A quantum dot of 19 unit cubes in three layers

Layer 1:
· · · · ·
· · · · ·
A B C D ·

Layer 2:
· E · · ·
· F G H I
J K L M N

Layer 3:
· · · · ·
· · O P ·
· Q R S ·

Layers are stacked along z, with x to the right and y up the page. Bound the lowest eigenvalue λ of the continuum −∇² in the union of A to S, with ψ = 0 on its surface. How much does λ rise when one cube is removed?

Bounds, including those on each rise, are rounded outwards (lower ones down, upper ones up). Gaps and rises come from the printed bounds.

Enlarging the dot lowers λ, so the enclosing 5×3×3 box gives λ ≥ π²(1/25 + 1/9 + 1/9) ≥ 2.588. The ball of the same volume 19, with a radius just under 1.6554, lies lower too (Faber–Krahn), so λ ≥ π²/1.6554² ≥ 3.601. Along a wall-to-wall chord of length ℓ, the kinetic energy is at least π²/ℓ² per unit probability. Summed over the axis-parallel chords through a point, 1/ℓ² is 1/25 + 1/9 + 1/9 = 59/225 in K; 1/25 + 1/9 + 1/4 = 361/900 in L and M; 1/9 + 1/9 + 1/4 = 17/36 in R and S; 1/16 + 1/4 + 1/4 = 9/16 in G and H; 1/4 + 1/4 + 1/4 = 3/4 in O and P; 1/16 + 1/9 + 1 = 169/144 in B, C, D and F; and no less in A, E, I, J, N and Q. So λ ≥ 59π²/225 ≥ 2.588.

A plane section, which costs at least its own lowest level (certified separately), can replace two of the chords. Each cube then pays for its section and for the chord normal to it.

normal | sections and their lower bounds | a cheapest cube | λ ≥
x | CGLOR, DHMPS 4.69; BEFKQ 8.00; AJ, IN 12.33 | L: 4.69 + π²/25 | 5.08
y | ABCDJKLMNQRS 1.88; FGHIOP 4.48; E 19.73 | K: 1.88 + π²/9 | 2.97
z | EFGHIJKLMN 3.01; OPQRS 4.69; ABCD 10.48 | K: 3.01 + π²/9 | 4.10

The inscribed 2×2×2 box GHLMOPRS gives λ ≤ 3π²/4 ≤ 7.403. A better trial state mixes the normalized ground states of four boxes, each extended by zero: u₁ on GHLMOPRS (2×2×2, level 7.403), u₂ on BCDKLMQRS (3×1×3, level 12.07), u₃ on FGHIKLMN (4×2×1, level 12.96) and u₄ on JKLMN (5×1×1, level 20.14). Where they overlap, (∫uᵢuⱼ, ∫∇uᵢ·∇uⱼ) is (0.394, 1.84) for u₁u₂; (0.509, 2.83) for u₁u₃; (0.266, 1.41) for u₁u₄; (0.383, 1.61) for u₂u₃; (0.649, 7.37) for u₂u₄; (0.559, 7.10) for u₃u₄. These are rounded to the safe side, and ψ = 10u₁ + 3u₂ + 2u₃ − u₄ has ∫ψ² ≥ 151.146 and ∫|∇ψ|² ≤ 1063.01, so λ ≤ 7.034.

Hersch's method gives each shared face its own number p, and adds p∫ψ² over that face to the energy on one side and −p∫ψ² on the other, which changes nothing in total. Each cube then separates into intervals with these Robin coefficients at their ends (∞ at walls), and λ is at least the lowest cube's level. The table gives each interval's two coefficients and its ground state, with rounded constants and coordinates measured within the cube, and adds up the exact levels, each rounded down.

cube | x ends: ground state | y | z | level ≥
A | (∞, −1.8): sinh(1.68x) | (∞, ∞): sin(πy) | (∞, −1.3): sinh(0.978z) | −2.82 + 9.86 − 0.96 = 6.08
B | (1.8, −0.8): sinh(0.576x + 0.33) | (∞, ∞): sin(πy) | (∞, −1.9): sinh(1.80z) | −0.34 + 9.86 − 3.24 = 6.28
C | (0.8, 0.1): cos(0.863x − 0.75) | (∞, ∞): sin(πy) | (∞, −2.2): sinh(2.14z) | 0.74 + 9.86 − 4.58 = 6.02
D | (−0.1, ∞): sin(1.50(1−x)) | (∞, ∞): sin(πy) | (∞, −2.5): sinh(2.46z) | 2.26 + 9.86 − 6.08 = 6.04
E | (∞, ∞): sin(πx) | (−3.7, ∞): sinh(3.70(1−y)) | (∞, ∞): sin(πz) | 9.86 − 13.66 + 9.86 = 6.06
F | (∞, −1.6): sinh(1.43x) | (−1.4, 3.7): sinh(1.30(1−y) + 0.37) | (∞, ∞): sin(πz) | −2.04 − 1.71 + 9.86 = 6.11
G | (1.6, 0.2): cos(1.13x − 0.96) | (−0.5, ∞): sin(1.17(1−y)) | (∞, 0.5): sin(1.84z) | 1.27 + 1.35 + 3.37 = 5.99
H | (−0.2, 2.4): sin(0.982(1−x) + 0.39) | (−0.3, ∞): sin(1.35(1−y)) | (∞, 0.4): sin(1.79z) | 0.96 + 1.82 + 3.20 = 5.98
I | (−2.4, ∞): sinh(2.36(1−x)) | (−0.2, ∞): sin(1.43(1−y)) | (∞, ∞): sin(πz) | −5.56 + 2.05 + 9.86 = 6.35
J | (∞, −2.9): sinh(2.88x) | (∞, ∞): sin(πy) | (1.3, ∞): sin(2.12(1−z)) | −8.31 + 9.86 + 4.49 = 6.04
K | (2.9, −1.1): sinh(0.942x + 0.34) | (∞, 1.4): sin(2.15y) | (1.9, 1.2): cos(1.55z − 0.89) | −0.89 + 4.61 + 2.39 = 6.11
L | (1.1, 0.2): cos(1.02x − 0.82) | (∞, 0.5): sin(1.84y) | (2.2, 0.3): sin(1.28z + 0.53) | 1.03 + 3.37 + 1.62 = 6.02
M | (−0.2, 2.6): sin(1.01(1−x) + 0.37) | (∞, 0.3): sin(1.74y) | (2.5, 0.5): sin(1.40z + 0.51) | 1.01 + 3.03 + 1.96 = 6.00
N | (−2.6, ∞): sinh(2.57(1−x)) | (∞, 0.2): sin(1.69y) | (∞, ∞): sin(πz) | −6.61 + 2.85 + 9.86 = 6.10
O | (∞, 0.2): sin(1.69x) | (−0.3, ∞): sin(1.35(1−y)) | (−0.5, ∞): sin(1.17(1−z)) | 2.85 + 1.82 + 1.35 = 6.02
P | (−0.2, ∞): sin(1.43(1−x)) | (0, ∞): cos(πy/2) | (−0.4, ∞): sin(1.26(1−z)) | 2.05 + 2.46 + 1.59 = 6.10
Q | (∞, −1.9): sinh(1.80x) | (∞, ∞): sin(πy) | (−1.2, ∞): sinh(0.790(1−z)) | −3.24 + 9.86 − 0.63 = 5.99
R | (1.9, 0.1): sin(1.12x + 0.53) | (∞, 0.3): sin(1.74y) | (−0.3, ∞): sin(1.35(1−z)) | 1.26 + 3.03 + 1.82 = 6.11
S | (−0.1, ∞): sin(1.50(1−x)) | (∞, 0): sin(πy/2) | (−0.5, ∞): sin(1.17(1−z)) | 2.26 + 2.46 + 1.35 = 6.07

Hence λ ≥ 5.98, set by H, which beats the planes' 5.08. Subdividing tightens this. Each row below uses the optimal p on its grid for the lower bound, and Rayleigh–Ritz with piecewise triquadratic functions for the upper one. Graded parts grow as 1:3:5 from both ends.

parts per side | numbers p | functions | lower | upper | gap/upper | time
1 | 29 | 61 | 6.05 | 6.60 | 8.3% | 20 ms
2 equal | 344 | 811 | 6.18 | 6.49 | 4.8% | 80 ms
4 equal | 3200 | 8023 | 6.31 | 6.46 | 2.3% | 1.2 s
4 graded | 3200 | 8023 | 6.348 | 6.448 | 1.6% | 1.3 s
6 graded | 11304 | 28931 | 6.390 | 6.442 | 0.81% | 11 s

Removing a cube can only raise λ. The same method encloses the new level, here for seven of the cubes, favouring the well-occupied ones, beside the (uncertified) probability that each held before. Rises are measured from [6.390, 6.442].

removed | probability | lower | upper | rise
C | 0.8% | 6.604 | 6.686 | 2.5% to 4.7%
G | 13% | 9.10 | 9.39 | 41% to 47%
L | 19% | 9.51 | 9.81 | 47% to 54%
M | 14% | 8.46 | 8.77 | 31% to 38%
O | 8.9% | 8.22 | 8.48 | 27% to 33%
P | 7.8% | 7.78 | 8.03 | 20% to 26%
R | 12% | 8.54 | 8.85 | 32% to 39%